Exactly solvable pieces for the spin-3/2 Heisenberg model on a bond-depleted face-centred cubic lattice, J = (1, 1, 1)

Spins 3/2 sit on an infinite face-centred cubic lattice with 1/3 of its bonds removed. Its 3D cell has two sites (A1, A2), and A2(0,0,1) is A2 shifted by (0,0,1) cells. Each cell's eight bonds form three symmetry classes:
class 1, J₁ = 1: A1–A2, A1–A2(0,0,1) (making chains)
class 2, J₂ = 1: A1–A1(1,0,0), A2–A2(0,1,0) (making chains)
class 3, J₃ = 1: A1–A2(−1,0,0), A1–A2(0,−1,0), A1–A2(−1,0,1), A1–A2(0,−1,1) (making sheets)
H = Σ J Sᵢ·Sⱼ counts each bond once, with ħ = 1. Bound the ground-state energy per site, e.

Decimal bounds are rounded outwards (lower ones down, upper ones up). Gaps and percentages come from the printed numbers.

Let cₖ be the mean of ⟨S·S⟩ over class k. The classes have 1, 1 and 2 bonds per site, so e = c₁ + c₂ + 2c₃. An operator inequality on a small piece, averaged over its symmetry copies, constrains c₁, c₂ and c₃ in any state. Minimizing e under such constraints gives a lower bound. A piece's sites are numbered as listed, and a sum of spins shares its letter with its quantum number.

Single bonds allow −15/4 ≤ c₁, c₂, c₃ ≤ 9/4, so e ≥ −15, with the optimum c = (−15/4, −15/4, −15/4).

Stars.
(a) On the eight-arm star {A1, A2, A1(1,0,0), A1(−1,0,0), A2(−1,0,0), A2(0,−1,0), A2(0,0,1), A2(−1,0,1), A2(0,−1,1)}, K = S₂+…+S₉ and T = S₁+K give S₁·K = (1/2)T(T+1) − (1/2)K(K+1) − 15/8, with minimum −39/2 at (K, T) = (12, 21/2) (next −18 at (11, 19/2), then −33/2 at (10, 17/2)). Its bonds 1–2, 1–7 (class 1), 1–3, 1–4 (class 2) and 1–5, 1–6, 1–8, 1–9 (class 3) give 2c₁ + 2c₂ + 4c₃ ≥ −39/2, which the last optimum's −30 violates.
By (a), e = (1/2)(2c₁ + 2c₂ + 4c₃) ≥ −39/4, now at c = (−9/4, −9/4, −21/8).

Simplices.
(b) On the triangle {A1, A2, A1(1,0,0)}, T = S₁+S₂+S₃ gives S₁·S₂ + S₁·S₃ + S₂·S₃ = (1/2)T(T+1) − 45/8, with minimum −21/4 at T = 1/2 (next −15/4 at 3/2, then −5/4 at 5/2). Its bonds 1–2 (class 1), 1–3 (class 2) and 2–3 (class 3) give c₁ + c₂ + c₃ ≥ −21/4, which the last optimum's −57/8 violates.
The new optimum also rests on a piece of an earlier kind.
(c) On the four-arm star {A1, A2(−1,0,0), A2(0,−1,0), A2(−1,0,1), A2(0,−1,1)}, K = S₂+S₃+S₄+S₅ and T = S₁+K give S₁·K = (1/2)T(T+1) − (1/2)K(K+1) − 15/8, with minimum −21/2 at (K, T) = (6, 9/2) (next −9 at (5, 7/2), then −15/2 at (4, 5/2)). Its four bonds of class 3 give 4c₃ ≥ −21/2, which the last optimum's −21/2 just meets.
By (c) and (b), e = (1/4)(4c₃) + (c₁ + c₂ + c₃) ≥ −21/8 − 21/4 = −63/8, now at c = (−3/8, −9/4, −21/8).

Complete multipartite pieces gain nothing, as c = (−3/8, −9/4, −21/8) still satisfies all 4 inequalities kept for these pieces, which aren't listed here.

Pieces with weighted inner bonds.
(d) On the bow tie {A1, A2, A2(0,−1,0), A1(−1,0,0), A2(−1,0,0)}, K = S₂+S₃, L = S₄+S₅, M = K+L and T = S₁+M give 4S₁·M + 3S₄·S₅ + 3S₂·S₃ = 2T(T+1) − 2M(M+1) + (3/2)L(L+1) + (3/2)K(K+1) − 30, with minimum −69/2 at (K, L, M, T) = (1, 1, 2, 1/2), (1, 2, 3, 3/2) and (2, 2, 4, 5/2) (next −63/2), up to swapping like groups of sites. Its bonds 1–2, 4–5 (class 1), 1–4, 2–3 (class 2) and 1–3, 1–5 (class 3), counted with their weights, give 7c₁ + 7c₂ + 8c₃ ≥ −69/2, which the last optimum's −315/8 violates.
(e) On the 5-site piece {A1, A2(0,−1,0), A1(−1,0,0), A2(−1,0,0), A2(−1,0,1)}, K = S₄+S₅, L = S₃+K, M = S₂+L and T = S₁+M give 7S₁·M + 3S₃·K = (7/2)T(T+1) − (7/2)M(M+1) + (3/2)L(L+1) − (3/2)K(K+1) − 75/4, with minimum −63 at (K, L, M, T) = (3, 5/2, 4, 5/2) and (3, 7/2, 5, 7/2) (next −60 at (3, 3/2, 3, 3/2) and (3, 9/2, 6, 9/2)). Its bonds 3–4, 3–5 (class 1), 1–3 (class 2) and 1–2, 1–4, 1–5 (class 3), counted with their weights, give 6c₁ + 7c₂ + 21c₃ ≥ −63, which the last optimum's −585/8 violates.
(f) On the 7-site piece {A1, A2(−1,0,0), A2(−1,0,1), A2, A2(0,−1,0), A2(0,0,1), A2(0,−1,1)}, K = S₄+S₅, L = S₆+S₇, M = S₂+S₃+K+L and T = S₁+M give 4S₁·M + 3S₆·S₇ + 3S₄·S₅ = 2T(T+1) − 2M(M+1) + (3/2)L(L+1) + (3/2)K(K+1) − 30, with minimum −105/2 at (K, L, M, T) = (1, 1, 5, 7/2), (1, 2, 6, 9/2) and (2, 2, 7, 11/2) (next −99/2), up to swapping like groups of sites. Its bonds 1–4, 1–6 (class 1), 4–5, 6–7 (class 2) and 1–2, 1–3, 1–5, 1–7 (class 3), counted with their weights, give 8c₁ + 6c₂ + 16c₃ ≥ −105/2, which the last optimum's −117/2 violates.
By (d), (e) and (f), e = (3/41)(7c₁ + 7c₂ + 8c₃) + (2/41)(6c₁ + 7c₂ + 21c₃) + (1/41)(8c₁ + 6c₂ + 16c₃) ≥ −207/82 − 126/41 − 105/82 = −282/41, now at c = (−175/164, −207/164, −373/164).

Trial states give upper bounds.
Point the spins in a plane, with A1 at 0°, A2 at 105°, and turn them by 255°, 255° and 0° per cell along the three axes. Then c₁ = (9/4)cos 105°, c₂ = (9/4)cos 105° and c₃ = (9/4)cos 150°, so e ≤ −5.0618.
Put A2 down and A1 up in every cell. Then 2 of 2, 0 of 2 and 4 of 4 bonds are antiparallel, so c = (−9/4, 9/4, −9/4) and e ≤ −9/2 = −4.5.
On each antiparallel bond, with i up and j down, now apply exp(−2iθ SˣᵢSʸⱼ), and write s = sin θ, u = cos θ. These gates commute, and a partner of spin S shortens a site's mean spin by u^(2S). Summing 2S over a site's partners gives m = 18. With g = uᵐ⁻¹, a gated bond's ⟨S·S⟩ is multiplied by gᵢgⱼ + s(gᵢ + gⱼ), and any other's by u^(2S) for each partner that its ends don't share:
  c₁ = −(9/4)u³⁴ − (9/2)su¹⁷
  c₂ = (9/4)u²⁴
  c₃ = −(9/4)u³⁴ − (9/2)su¹⁷
At s = 0.07, c ≈ (−2.37186, 2.12121, −2.37186) and e ≤ −4.9943.

Each row keeps the pieces above it, except in the last column. Gaps run from the exact fractions above to the −5.0618 of the coplanar state, relative to its magnitude.
pieces added | inequalities kept for these pieces (the strongest for each left side) | e ≥ | gap | e ≥ from these and single bonds
single bonds | 6 | −15.0000 | 196% | −15.0000
stars | 18 | −9.7500 | 93% | −9.7500
simplices | 1 | −7.8750 | 56% | −9.0000
complete multipartite pieces | 4 | −7.8750 | 56% | −12.0000
pieces with weighted inner bonds | 286 | −6.8781 | 36% | −6.8781
The last column also rests on:
  2c₂ + 2c₃ ≥ −12, from equal weights on the square {A1, A2, A1(1,0,0), A2(0,−1,0)} (opposite corners first)
  2c₁ + 2c₃ ≥ −12, from equal weights on the square {A1, A1(1,0,0), A2, A2(0,0,1)} (opposite corners first)
  for simplices, e = c₃ + (c₁ + c₂ + c₃) ≥ −15/4 − 21/4 = −9
  for complete multipartite pieces, e = (1/2)(2c₂ + 2c₃) + (1/2)(2c₁ + 2c₃) ≥ −6 − 6 = −12
Of the inequalities kept in all rows together, 301 aren't printed above, as no bound in the table needs them.

So −6.8781 ≤ e ≤ −5.0618. The coplanar state, with c ≈ (−0.5823, −0.5823, −1.9486), leaves slack 10.7590 in (d), 14.5095 in (e) and 13.1702 in (f). Multiplied by 3/41, 2/41 and 1/41, that is 43%, 39% and 18% of the gap of 1.8163. With e ≤ −5.0618, single bonds and the lettered inequalities force −2.625 ≤ c₃ ≤ −0.155.

Varying J₃ alone also uses:
  6c₁ + 6c₂ + 2c₃ ≥ −27, from weights 3 (1–2, 1–3, 1–4, 1–5) and 1 (3–4, 3–5) on the 5-site piece {A1, A1(−1,0,0), A1(1,0,0), A2, A2(0,0,1)}
  7c₁ + 8c₂ + 6c₃ ≥ −135/4, from weights 4 (1–2, 1–3, 1–4, 1–5), 3 (4–5) and 2 (2–3) on the bow tie {A1, A2, A1(1,0,0), A1(−1,0,0), A2(−1,0,0)}
  8c₁ + 7c₂ + 6c₃ ≥ −135/4, from weights 4 (1–2, 1–3, 1–4, 1–5), 3 (4–5) and 2 (2–3) on the bow tie {A1, A1(1,0,0), A2(0,0,1), A2, A2(0,−1,0)}
  7c₁ + 8c₂ + 7c₃ ≥ −69/2, from weights 4 (1–2, 1–3, 1–4, 1–5) and 3 (2–3, 4–5) on the bow tie {A1, A2, A1(1,0,0), A1(−1,0,0), A2(−1,0,0)}
  8c₁ + 7c₂ + 7c₃ ≥ −69/2, from weights 4 (1–2, 1–3, 1–4, 1–5) and 3 (2–3, 4–5) on the bow tie {A1, A2, A2(0,−1,0), A1(1,0,0), A2(0,0,1)}
  4c₁ + 2c₂ + 8c₃ ≥ −51/2, from weights 2 (1–2, 1–3, 1–4, 1–5, 1–6, 1–7) and 1 (4–5, 6–7) on the 7-site piece {A1, A2(−1,0,0), A2(−1,0,1), A2, A2(0,−1,0), A2(0,0,1), A2(0,−1,1)}
The bound is then a broken line:
J₃ | optimal c | e ≥
0 to 1/6 | (−3, −9/4, 9/4) | −21/4 + (9/2)J₃
1/6 to 2/5 | (−9/4, −9/4, 0) | −9/2
2/5 to 7/15 | (−39/20, −39/20, −3/4) | −39/10 − (3/2)J₃
7/15 to 4/7 | (−69/44, −69/44, −69/44) | −69/22 − (69/22)J₃
4/7 to 29/20 | (−175/164, −207/164, −373/164) | −191/82 − (373/82)J₃
29/20 to 25/16 | (−7/6, −3/4, −29/12) | −23/12 − (29/6)J₃
25/16 to 2 | (−63/64, −9/32, −21/8) | −81/64 − (21/4)J₃